The one-dimensional soft-Coulomb model of [Li–He]²⁺

Three electrons on a continuous line repel by w(r) = 1/√(r² + 0.25), in atomic units. Fixed nuclei of charges 3 and 2 at x = −2 and 2 attract each with v(x) = −3/√((x + 2)² + 0.25) − 2/√((x − 2)² + 0.25). E is the lowest doublet. Nuclear repulsion is not included.

Bounds, including those on v and orbital energies, are rounded outwards (lower ones down, upper ones up). Gaps come from the printed numbers.

Cutting the line at ±7 with Neumann conditions can only lower E, and v ≥ −0.819 outside. With one, two or three electrons out there, their repulsion dropped and the rest bounded as below, the energy is at least −8.148 − 0.819 = −8.967, −4.784 − 2 × 0.819 = −6.422 or −3 × 0.819 = −2.457. So a lower bound for |x| < 7 holds on the whole line, up to −8.967.

At the nuclei, v(−2) = −6 − 2/√16.25 = −6.496 and v(2) = −3/√16.25 − 4 = −4.744. Inside the cuts, orbitals 1 to 7 have energies of at least −4.784, −3.447, −2.604, −1.982, −1.531, −1.150, −0.907. Dropping w gives E ≥ −2 × 4.784 − 3.447 = −13.015.

A preliminary trial state gives E ≤ −11.06. Bazley's inequality w ≥ P[P(w + c)⁻¹P]⁻¹P − c holds for any projection P and shift c > 0. If P keeps the orbital products with energy under the cutoff −11.06 + 3c, all others stay at or above −11.06, and a finite matrix gives the bound. Projected singly, the pairs in the orbitals (1,1,2), even or odd under exchange, would trade means for harmonic means:
pair | number | ⟨w⟩ | 1/⟨1/(w + 0.1)⟩ − 0.1
(1,1) even | 1 | 1.461 | 1.318
(1,2) odd | 1.5 | 0.266 − 0.0004 ≈ 0.266 | 0.258
(1,2) even | 0.5 | 0.266 + 0.0004 ≈ 0.266 | 0.258
First order is about −13.015 + 1.461 + 1.5 × 0.266 + 0.5 × 0.266 ≈ −11.022. The cutoff −10.76 keeps seven doublets and gives −11.170. The best trial state's main configurations in the first eight orbitals have these uncertified weights.
orbitals | energy | in that matrix's lowest state | in the best trial state (hard-wall orbitals)
(1,1,2) | −2 × 4.784 − 3.447 = −13.015 | 0.9961 | 0.9849
(1,2,5) | −4.784 − 3.447 − 1.531 = −9.762 | left out | 0.0034
(1,2,4) | −4.784 − 3.447 − 1.982 = −10.213 | left out | 0.0027
(1,1,4) | −2 × 4.784 − 1.982 = −11.550 | 0.0021 | 0.0022
(2,3,3) | −3.447 − 2 × 2.604 = −8.655 | left out | 0.0020
(1,1,3) | −2 × 4.784 − 2.604 = −12.172 | 0.0016 | 0.0017
(1,2,7) | −4.784 − 3.447 − 0.907 = −9.138 | left out | 0.0005
all others | – | 0.0002 | 0.0026

Rayleigh–Ritz with walls at ±7 gives upper bounds, and gaps are relative to w's effect, 1.95.
c | cutoff | Neumann states | lower | upper | gap | time
0.1 | −10.76 | 7 | −11.17 | −11.02 | 7.7% | 30 ms
0.5 | −9.56 | 17 | −11.121 | −11.042 | 4.1% | 30 ms
1 | −8.06 | 47 | −11.091 | −11.054 | 1.9% | 40 ms
2 | −5.06 | 217 | −11.074 | −11.062 | 0.62% | 60 ms
3 | −2.06 | 592 | −11.0692 | −11.0647 | 0.23% | 0.17 s
So −11.0692 ≤ E ≤ −11.0647. Removing electrons in turn (the least spin is lowest, by Lieb–Mattis) leaves [Li–He]³⁺ in [−8.14721, −8.14716], costing 2.91749 to 2.92204, then [Li–He]⁴⁺ in [−4.78358, −4.78357], costing 3.36358 to 3.36364.

Moving the two nuclei gives:
distance | nuclear repulsion | that plus E
3 | 6w(3) = 1.9728 | [−9.5160, −9.5116]
3.5 | 6w(3.5) = 1.6971 | [−9.5522, −9.5477]
4 | 6w(4) = 1.48842 | [−9.5808, −9.5762]
4.5 | 6w(4.5) = 1.3252 | [−9.609, −9.597]
5.5 | 6w(5.5) = 1.0864 | [−9.645, −9.633]
The total falls at each step outwards.